A Landau-level droplet of six spin-polarized fermions at L = 43 with Coulomb repulsion: bounds from smaller clusters

Six spin-polarized fermions in the plane are restricted to one Landau level, with orbitals of angular momentum 0, 1, 2, … and total angular momentum L = 43, which leaves 931 states. A pair of relative angular momentum m (odd) has the energy V_m = (2m − 1)!!/(2m)!!, which is 1/r in the lowest level, scaled. Bound the least interaction energy E.

Bounds are rounded outwards (lower ones down, upper ones up), the certificate's constant down, and the first term of each S(x) up. Gaps come from the printed numbers.

The energy is Σ V_m n_m, where n_m ≥ 0 is the mean number of pairs with that m, so conditions on the n_m bound it from below. The m of the 15 pairs sum to 6/2 times the part of L that isn't in the centre of mass, so Σ m n_m ≤ 6·43/2 = 129, a mean m ≤ 43/5. The optimum, on the convex hull of V_m, is n₇ = 3 and n₉ = 12, with V₇ = 429/2048 and V₉ ≈ 0.1855, so E ≥ 3·(429/2048) + 12·0.1855 → 2.85.

The guiding-centre structure factor at wave number √x is a mean square. Averaged over directions, that says S(x) = 3 exp(x/2) + Σ n_m L_m(x) ≥ 0, with Laguerre's L_m. With the first term rounded up, that optimum has S(0.4) ≈ 3.67 + 3·(−0.458) + 12·(−0.492) ≈ −3.6. Imposing it at 19 points up to x = 5 gives 3.19, at n₃ ≈ 0.516, n₅ ≈ 9.46, n₁₅ ≈ 2.64 and n₁₇ ≈ 2.38 (rounded afterwards). The rounded certificate is V_m ≥ 0.3545 − 0.0128 m + 0.0832 L_m(0.4) + 0.0441 L_m(0.5) for m = 1, 3, …, 43, so E ≥ 15·0.3545 − 0.0128·129 − 0.0832·3.67 − 0.0441·3.86 ≥ 3.19.

Clusters give another bound. Let e_k(M) be the least energy of k particles with angular momentum M. Any k of the six have the same energy per pair as the whole, and a mean internal M ≤ 43(k − 1)/5, so the lower convex hull of e_k over all M ≤ 43 bounds that energy. Only M near the mean are listed, but the hull also takes in the others, bounded by diagonalization or by the hull for k − 1.
k = 3, mean M ≤ 86/5: for M = 13 to 22, e₃ ≥ 0.6986, 0.6823, 0.6234, 0.6234, 0.6117, 0.5682, 0.5682, 0.5597, 0.5255, 0.5255. The hull rests on M = 15 and 18, so E ≥ (15/3)·[(4/15)·0.6234 + (11/15)·0.5682] ≥ 2.91.
k = 4, mean M ≤ 129/5: for M = 21 to 30, e₄ ≥ 1.4038, 1.3289, 1.3289, 1.305, 1.2838, 1.219, 1.219, 1.2018, 1.1857, 1.1322. The hull rests on M = 22 and 26, so E ≥ (15/6)·[(1/20)·1.3289 + (19/20)·1.219] ≥ 3.06.
k = 5, mean M ≤ 172/5: for M = 30 to 39, e₅ ≥ 2.2875, 2.2875, 2.2562, 2.2183, 2.17, 2.1172, 2.1172, 2.0879, 2.0492, 2.0353. The hull rests on M = 30 and 35, so E ≥ (15/10)·[(3/25)·2.2875 + (22/25)·2.1172] ≥ 3.20.

From above, the best single configuration, in the orbitals 0, 1, 9, 10, 11, 12, has n₁, n₃, …, n₁₅ ≈ 1.64, 2.55, 2.65, 2.34, 1.67, 0.65, 0.48, 0.49 and, from all its unrounded n_m, E ≤ 3.65. Diagonalization gives 0.51, 3.56, 2.65, 1.60, 1.31, 1.34, 1.17, 0.90 and E ≤ 3.39.
bound | largest matrix | E ≥ | gap/3.39 | time
pairs | 1 | 2.85 | 16% | –
pairs and S(x) | 1 | 3.19 | 5.9% | 20 ms
k = 3 | 40 | 2.91 | 14% | 20 ms
k = 4 | 297 | 3.06 | 9.7% | 0.2 s
k = 5 | 918 | 3.20 | 5.6% | 1 s

For L = 40 to 45, the best of these methods, rerun at each L, put E in [3.32, 3.47], [3.28, 3.47], [3.24, 3.43], [3.20, 3.39], [3.16, 3.34], [3.13, 3.23].